Quantum energy of a crystal with the zincblende structure at T = 1/2

An infinite crystal has lattice vectors (0, 2, 2), (2, 0, 2) and (2, 2, 0), with A of mass 4 at (0, 0, 0) and B of mass 1 at (1, 1, 1). Each pair along a unit vector n has energy ½κ(n·(u − u′))² in its displacements, with κ = 3 at distance √3 and κ = 2 at distance 2√2. With ħ and Boltzmann's constant 1, bound W, the excess of the quantum over the classical mean energy per mode.

Bounds are rounded outwards (lower ones down, upper ones up), and the gaps between them come from the printed numbers.

W is the mean of g = T(y coth y − 1), y = √x, over the eigenvalues x = ω² of D, the matrix of force constants with each row divided by the mass of its site. As a sum of 2Tx/(x + ν²) over Matsubara frequencies ν, g(x) has derivatives of alternating sign. Since (a − b)² ≤ 2a² + 2b² for each spring, x is at most twice the highest ω² of one atom with the rest clamped, so x ≤ 24.

Site A has four springs of 3 to mass 1 and twelve springs of 2 to mass 4, so its own block of D has eigenvalues 3, 3, 3 and it adds to tr D² 3×3² + 4×9/4 + 12×1/4 = 39.
Site B has four springs of 3 to mass 4 and twelve springs of 2 to mass 1, so its own block of D has eigenvalues 12, 12, 12 and it adds to tr D² 3×12² + 4×9/4 + 12×4 = 489.

For k = 0, 1, …, the moments mₖ = ⟨xᵏ⟩ begin 1, 15/2, 88, 9905/8, 607239/32, 19580975/64, 653245585/128. The means of (24 − x)xᵏ begin 33/2, 92, 6991/8, 343641/32, 9566497/64, 286641215/128.

A Gauss, Radau or Lobatto rule replaces the spectrum by a few weighted nodes with the same moments up to order K, fixing none, one or both ends of x's range as nodes. The others are the roots of a polynomial that is orthogonal under the weight which vanishes at those ends. The rule integrates a Hermite interpolant of g, whose remainder has one sign, so rules with a node at 0 give lower bounds and the others upper bounds.
K = 1: Lobatto gives (11/16) g(0) + (5/16) g(24), so W ≥ 0.609.
   Gauss gives g(15/2), so W ≤ 0.881.
K = 2: Radau gives (127/352) g(0) + (225/352) g(176/15), so W ≥ 0.777.
   Radau gives 0.8956 g(184/33) + (127/1216) g(24) ≈ 0.629 + 0.204, so W ≤ 0.833.
K = 3: Lobatto gives 0.2839 g(0) + 0.6679 g(6991/736) + 0.04816 g(24) ≈ 0 + 0.6996 + 0.0939, so W ≥ 0.793.
   Gauss, from the roots of 508x² − 9250x + 24671, gives 0.6369 g(3.246) + 0.3631 g(14.96) ≈ 0.2874 + 0.5213, so W ≤ 0.809.
K = 4: Radau, from the roots of 98684x² − 2135465x + 8765039, gives 0.1635 g(0) + 0.5641 g(5.505) + 0.272375 g(16.1345) ≈ 0 + 0.39196 + 0.41120, so W ≥ 0.8031.
   Radau, from the roots of 381116x² − 6194777x + 14355863, gives 0.57551 g(2.7996) + 0.40767 g(13.455) + 0.016821 g(24) ≈ 0.2289 + 0.5448 + 0.0328, so W ≤ 0.8065.
K = 5: Lobatto, from the roots of x² − 19.47073x + 68.21962, gives 0.12716 g(0) + 0.54076 g(4.5819) + 0.323519 g(14.8888) + 0.0085602 g(24) ≈ 0 + 0.32461 + 0.46296 + 0.01669, so W ≥ 0.80426.
   Gauss, from the roots of 3527984x³ − 102791360x² + 794932214x − 1284437115, gives 0.465769 g(2.18868) + 0.35914 g(9.5754) + 0.17509 g(17.372) ≈ 0.14935 + 0.37838 + 0.27752, so W ≤ 0.80525.

Gaps are relative to the last row's midpoint, W ≈ 0.805, and K = 9 is skipped.
K | W ≥ | W ≤ | gap/W
6 | 0.80494 | 0.80514 | 0.025%
7 | 0.804999 | 0.805055 | 0.0070%
8 | 0.805030 | 0.805045 | 0.0019%
10 | 0.80503681 | 0.80503776 | 0.00012%
11 | 0.80503708 | 0.80503737 | 3.6×10⁻⁵%
These rules and 12 exact moments took 0.7 s. The Wigner–Kirkwood series begins 5/4 − 44/45 + 283/216 − 67471/33600 ≈ −0.4257, with growing terms from the second on. At K = 8, knowing only x ≤ 48 gives W ≤ 0.805049, and having no ceiling W ≤ 0.805055, which multiply the gap by 1.3 and 1.7.

Taking diagonal elements on A alone, with moments 1, 3, 13, 337/4, 12507/16, 293779/32, …, bounds its kinetic energy per coordinate: 0.452477110 ≤ ⟨p²/2m⟩ ≤ 0.452477151, where classically it is 1/4.